Density-matrix conditions for a C₁₀H₁₀ non-Kekulé diradical with one hexagon in the Hubbard model

The molecule is C₁₀H₁₀, with the SMILES [CH2]C([CH2])=Cc1ccccc1. Its 10 carbons, numbered in that order, have one π orbital each, and the 10 bonds are 1–2–3, 4–5–…–10, 2–4 and 5–10. The Hamiltonian is H = −t Σ hᵢⱼ + U Σ nᵢ↑nᵢ↓, where hᵢⱼ = Σσ (c†ᵢσ cⱼσ + h.c.) hops along a bond. Here t = 1 and U = 8, so energies are in units of t.

We bound E₀, the lowest energy of this finite lattice model with 10 π electrons and any spin, by minimizing ⟨H⟩ under conditions that every two-electron density matrix obeys. The dual solutions are verified in interval arithmetic.

Bounds are rounded outwards (lower ones down, upper ones up, after a tiny safety margin that can shift even round values). Gaps, gains and their percentages come from the printed numbers.

The Hückel levels are ±2.175, ±1.732, ±1.126, ±1 and 0 (twice), so 10 free electrons leave an open shell, with two in the two orbitals at 0. The best determinant found, with Sᶻ = 1, gives E₀ ≤ −2.453 and a Lanczos vector of spin 1 over 63,504 determinants gives E₀ ≤ −3.191, a correlation energy of 0.738.

Averaged over spin rotations and the four permutations of the atoms that preserve H, the one- and two-electron density matrices have 1085 distinct entries, which fix ⟨H⟩ and are tied by ⟨Σnᵢ⟩ = 10 and ⟨c†c(Σnᵢ − 10)⟩ = 0. Condition D asks for ⟨A†A⟩ ≥ 0 for every combination A of products cc, which gives blocks of 55 singlet and 45 triplet pairs. Alone, it lets all 45 electron pairs take the ground state of two electrons with the one-body terms divided by 9. That energy is at least −0.4415 for a singlet and −0.4342 for a triplet, so E₀ ≥ 45×(−0.4415) = −19.8675. This puts 8.14 electrons in one orbital.

Q does the same for c†c†, and G for c†c less a constant, with 100 charge and 100 spin operators. T1 and T2 ask for ⟨A†A + AA†⟩ ≥ 0 with A made of ccc or of c†cc, in which three-electron terms cancel; T2 has 1000 spin-½ and 450 spin-3/2 operators. Symmetry splits the blocks further.

conditions | largest block | seconds | E₀ ≥ | gap/correlation energy
DQ | 32 | 1.4 | −6.620 | 465%
DG | 54 | 4.4 | −3.835 | 87%
DQG | 54 | 5.3 | −3.769 | 78%
DQG + T1 | 147 | 18 | −3.488 | 40%
DQG + T2 terms within a bond | 54 | 4.6 | −3.711 | 70%
DQG + T2 terms on any two atoms | 148 | 8.0 | −3.393 | 27%
DQG + T1 + T2 | 448 | 190 | −3.299 | 15%

The optima found violate the missing conditions by these lowest eigenvalues, for A with a unit vector of coefficients over distinct products of spin orbitals.

optimum | Q (singlet, triplet) | G (charge, spin) | T1 (spin ½, 3/2) | T2 (spin ½, 3/2)
D | −3.7, −3.7 | −12, −33 | −3.9, −3.9 | −33, −33
DQ | imposed | −1.1, −1.0 | −0.24, −0.16 | −1.2, −1.1
DG | −0.051, −0.015 | imposed | −0.11, −0.061 | −0.14, −0.099
DQG | imposed | imposed | −0.10, −0.046 | −0.12, −0.093
DQG + T1 | imposed | imposed | imposed | −0.047, −0.051

A most violated T2 operator at the DQG optimum has 0%, 63% and 37% of its weight on one, two and three atoms. Of the 0.470 that T1 and T2 gain together, T1 alone brings 60% and T2 within bonds 12%. Taking one block out of DQG lowers its unrounded bound by 0.385 for G's spin block, 0.203 for G's charge block, 0.061 for D's singlets and 0.061 for Q's singlets, and by under 0.001 for D's triplets or Q's triplets. Some of the uncertified optimal moments compare with the symmetry-averaged trial state's as follows.

moment | DQ | DQG | all five | trial state
⟨n₁↑n₁↓⟩ | 0.021 | 0.020 | 0.019 | 0.019
⟨n₂↑n₂↓⟩ | 0.037 | 0.048 | 0.051 | 0.049
⟨n₄↑n₄↓⟩ | 0.025 | 0.033 | 0.035 | 0.032
⟨n₅↑n₅↓⟩ | 0.037 | 0.051 | 0.051 | 0.050
⟨n₆↑n₆↓⟩ | 0.031 | 0.038 | 0.039 | 0.038
⟨h₁₂⟩ | 0.943 | 0.650 | 0.616 | 0.614
⟨h₂₄⟩ | 0.652 | 0.619 | 0.565 | 0.525
⟨h₄₅⟩ | 0.852 | 0.656 | 0.604 | 0.549
⟨h₅₆⟩ | 0.818 | 0.644 | 0.601 | 0.581
⟨h₆₇⟩ | 1.051 | 0.725 | 0.688 | 0.669
⟨S₁·S₂⟩ | −1.072 | −0.438 | −0.392 | −0.395
⟨S₂·S₄⟩ | −0.555 | −0.351 | −0.309 | −0.295
⟨S₄·S₅⟩ | −0.872 | −0.391 | −0.347 | −0.317
⟨S₅·S₆⟩ | −0.709 | −0.367 | −0.334 | −0.339
natural occupation 4 | 1.731 | 1.437 | 1.402 | 1.389
natural occupation 5 | 1.000 | 1.000 | 1.000 | 1.000
natural occupation 6 | 1.000 | 1.000 | 1.000 | 1.000
natural occupation 7 | 0.269 | 0.563 | 0.597 | 0.611

As U varies, the first three rungs give these lower bounds.

U | best determinant | trial spin | E₀ ≤ | DQ | DG | DQG | last gap/correlation energy
−4 | −24.321 | 0 | −25.630 | −180.001 | −26.169 | −26.064 | 33%
1 | −9.839 | 1 | −9.972 | −10.507 | −10.046 | −10.029 | 43%
2 | −7.699 | 1 | −8.202 | −9.531 | −8.432 | −8.389 | 37%
4 | −4.649 | 1 | −5.630 | −8.213 | −6.154 | −6.080 | 46%
8 | −2.453 | 1 | −3.191 | −6.620 | −3.835 | −3.769 | 78%
16 | −1.244 | 1 | −1.658 | −4.925 | −2.140 | −2.109 | 109%